Error bounds on the C2–C3 π bond order in 3-aminoaniline

3-Aminoaniline, C₆H₈N₂, is the planar ring C(NH₂)–CH–C(NH₂)–CH–CH–CH, numbered 1 to 6 in that order, with N7 on C1 and N8 on C3. The ring atoms lie on a circle in the yz plane, with z pointing from its centre to C2 and numbers increasing from +z towards +y, and outside bonds are radial (120° angles within substituents). Its bonds, and their symmetric copies, are C1–C2 = 1.41, C3–C4 = 1.41, C4–C5 = 1.39, C1–N7 = 1.38, N–H = 1.01 and C–H = 1.09 Å. Ĥ is the Coulomb Hamiltonian of 10 π electrons (48 more are frozen) in 8 orbitals: π₁² π₂² π₃² π₄² π₅² of Hartree–Fock (RHF) in cc-pVDZ, and the 3 virtual π combinations closest to the STO-3G space. Its rounded integrals define a finite-basis problem, not the continuum one. Energies are in mEh, with totals counted from E(RHF) = −340.789 Eh. The Fock levels are π₁ −533 (18% each on C1 and C3), π₂ −481 (35% each on N7 and N8), π₃ −401 (27% on C5), π₄ −295 (48% on C2), π₅ −262 (31% each on C4 and C6), π₆ 265 (38% on C5), π₇ 282 (29% each on C1 and C3) and π₈ 490 (18% each on C1 and C3). Percentages are uncertified weights of orbitals on atoms and, below, of vectors in excitations i → a of the RHF determinant (only the largest are listed).

ψ is the lowest of 606 ¹A₁ states (in C₂v), and A is the C2–C3 π bond order, ½(u†v + v†u) summed over spin, for their atomic p_x orbitals u and v, averaged over its C₂v images. Operators are projected on these states. Atomic orbitals are the valence STO-3G functions, projected on the active orbitals and Löwdin-orthogonalized. Enclose ⟨A⟩ in ψ from the means E, a and standard deviations σ, Δ of Ĥ, A in trial states φ: configuration interaction truncated by excitation rank. A sharp floor under the second level may be used. Bounds are rounded outwards. Widths are taken from the printed bounds; other table entries, intermediate steps and diagnostics use unrounded values.

As an exception, ratios quoted in the text come from the printed numbers. Bounds on sin θ are rounded up, and the worst-case cos θ down.

The one-electron matrix of A has the rounded eigenvalues −0.354, 0 (×6), 0.354. Filling the unrounded ones from either end with 5 pairs gives A₋ = −0.71 ≤ A ≤ A₊ = 0.71. Shell by shell, RHF gives 2×0.1530 (π₁) + 2×0.0004 (π₃) + 2×0.1562 (π₄) ≈ 0.619. The determinant's Δ² = 2×0.105² (π₄ → π₈) + 2×0.0520² (π₄ → π₆) + 2×0.0464² (π₁ → π₆) + … ≈ 0.179², and its σ² = 221² is 11% π₄ π₅ → π₆ π₇, 7.6% π₄² → π₆² and 7.4% π₅² → π₇². The second ¹A₁ level (60% π₅ → π₇), rounded down, is β = 273. A verified Cholesky factorization of Ĥ − β plus a rank-one term proves that only ψ lies below it (this step needs the whole matrix, and is not timed below).

Write ψ = φ cos θ + χ sin θ, with χ ⊥ φ. Any admixture of levels above β adds to the spread of φ's energy, so (Temple, Eckart) tan θ ≤ σ/(β − E), which for CISD is 69.59/(273 + 55.6): at worst, sin θ = 0.2072 and cos θ = 0.9782. If B ⪰ 0 has mean b in φ, Cauchy–Schwarz gives ⟨B⟩ ≥ ⟨ψ|B|φ⟩²/b ≥ (b cos θ − Δ sin θ)²/b for a positive bracket (Weinhold). Here a = 0.599 and Δ = 0.2264. For B = A + 0.71 the bracket is 1.309×0.9782 − 0.2264×0.2072 = 1.234, so ⟨A⟩ ≥ −0.71 + 1.234²/1.309 ≈ 0.45. For B = 0.71 − A the bracket is 0.111×0.9782 − 0.2264×0.2072 = 0.062, so ⟨A⟩ ≤ 0.71 − 0.062²/0.111 ≈ 0.68.

The same steps for each trial state, with the milliseconds taken to find it, give:
φ | dimension | ms | E | σ | a | Δ | sin θ ≤ | lower | upper
RHF | 1 | <0.1 | 0.0 | 221 | 0.619 | 0.179 | 0.629 | −0.08 | A₊
CISD | 73 | 0.7 | −55.6 | 69.6 | 0.599 | 0.226 | 0.208 | 0.45 | 0.68
CISDT | 239 | 3 | −56.8 | 60.0 | 0.598 | 0.229 | 0.179 | 0.47 | 0.67
CISDTQ | 464 | 12 | −59.0 | 8.55 | 0.595 | 0.235 | 0.0258 | 0.582 | 0.607
CISDTQ5 | 578 | 22 | −59.1 | 7.04 | 0.595 | 0.235 | 0.0212 | 0.584 | 0.605

The RHF value, 0.6192, is first excluded by CISDTQ, and CISDTQ5 proves that correlation in this space lowers ⟨A⟩ by 0.014 to 0.036. The width at CISDTQ5 is 86% of 0.0243, the distance from RHF's 0.6192 to the uncertified true 0.5949.

Diagonalization (uncertified) gives E₀ = −59.07 and ⟨A⟩ = 0.5949, and locates the slack. For some of the trial states, the table compares the bound on sin θ that an exact E₀ would allow with the true value, and then shows what the error χ is made of and how much it changes ⟨A⟩:
φ | E − E₀ | Eckart's √((E − E₀)/(β − E₀)) | true sin θ | χ | unsigned cosine of χ and (A − a)φ | linear term, sin 2θ ⟨χ, Aφ⟩ | ⟨A⟩ − a
CISD | 3.5 | 0.11 | 0.055 | 50% quadruples | 0.087 | −0.0022 | −0.0041
CISDT | 2.3 | 0.084 | 0.041 | 90% quadruples | 0.10 | −0.0019 | −0.0031
CISDTQ | 0.030 | 0.0095 | 0.0035 | 58% 6-fold excitations | 0.023 | −3.9×10⁻⁵ | −5.3×10⁻⁵
CISDTQ5 | 0.019 | 0.0076 | 0.0027 | 98% 6-fold excitations | 0.028 | −3.6×10⁻⁵ | −4.5×10⁻⁵

At CISDT, the bound on sin θ is 4.4 times the truth: it allows for an error only 332 above E₀, while the root-mean-square excitation is 1460. For CISDT, (A − a)φ is 50% singles and χ mainly quadruples, and taking the two as parallel overstates the linear term 10-fold.

With CISDTQ5's sin θ ≤ 0.0212, the same quantity at some other places (* averaged over equivalent places) is bounded too:
place | range | RHF | a | Δ | lower | upper
C3–C4* | [−1, 1] | 0.594 | 0.574 | 0.305 | 0.560 | 0.588
C4–C5* | [−0.71, 0.71] | 0.67 | 0.638 | 0.216 | 0.628 | 0.647
C1–N7* | [−1, 1] | 0.402 | 0.385 | 0.328 | 0.370 | 0.400

This proves the order C1–N7 < {C3–C4, C2–C3} < C4–C5.